Diamagnetism and the Landau bound combined

A particle in the plane has H = Π² + V, where Π = p − A and ħ = 2m = 1. The field curl A is B = 9r/2 + 8, and V = 2r² − 1/r. Enclose its lowest energy E₀ over all angular momenta.

Bounds are rounded outwards (lower ones down, upper ones up). Gaps and percentages come from the rounded numbers as printed.

As [Π₁, Π₂] = iB, Π² − B is a square. By the diamagnetic inequality also Π² ≥ div W − W² for any radial field W, with div W = W′ + W/r. Mixing them in shares θ and 1 − θ gives H ≥ U = V + θB + (1 − θ)(div W − W²).

θ = 0 with W = r + 1 has
  U = 2r² − 1/r + (−r² − 2r + 1 + 1/r) = r² − 2r + 1
  U = (r − 1)² ≥ 0
so E₀ ≥ 0.

θ = 2/3 with W = 2r + 3 has
  U = 2r² − 1/r + (2/3)(9r/2 + 8) + (1/3)(−4r² − 12r − 5 + 3/r) = 2r²/3 − r + 11/3
  U − 79/24 = 2r²/3 − r + 3/8 = (2/3)(r − 3/4)² ≥ 0
so E₀ ≥ 79/24 > 3.29.

Upper bound. Take A azimuthal, of size 3r²/2 + 4r. Radial states see the potential 9r⁴/4 + 12r³ + 18r² − 1/r. The state ψ = e^(−a²r²/2) has ⟨rⁿ⁺²⟩/⟨rⁿ⟩ = (n + 2)/(2a²) and ⟨r⟩ = √π/(2a), and kinetic energy a². So ⟨H⟩ = a² + 9/(2a⁴) + 9√π/a³ + 18/a² − √π·a, which has a minimum near a = 2.57, and a = 5/2 gives E₀ ≤ 25/4 + 72/625 + 72√π/125 + 72/25 − 5√π/2 < 5.84.

So 3.29 ≤ E₀ ≤ 5.84, a gap of 25% of ⟨Π²⟩ (10.3). Numerically (uncertified) E₀ ≈ 5.686. On the same scale the lower bounds 0.00 and 3.29 miss it by 55% and 23%, and the upper by 1.5%.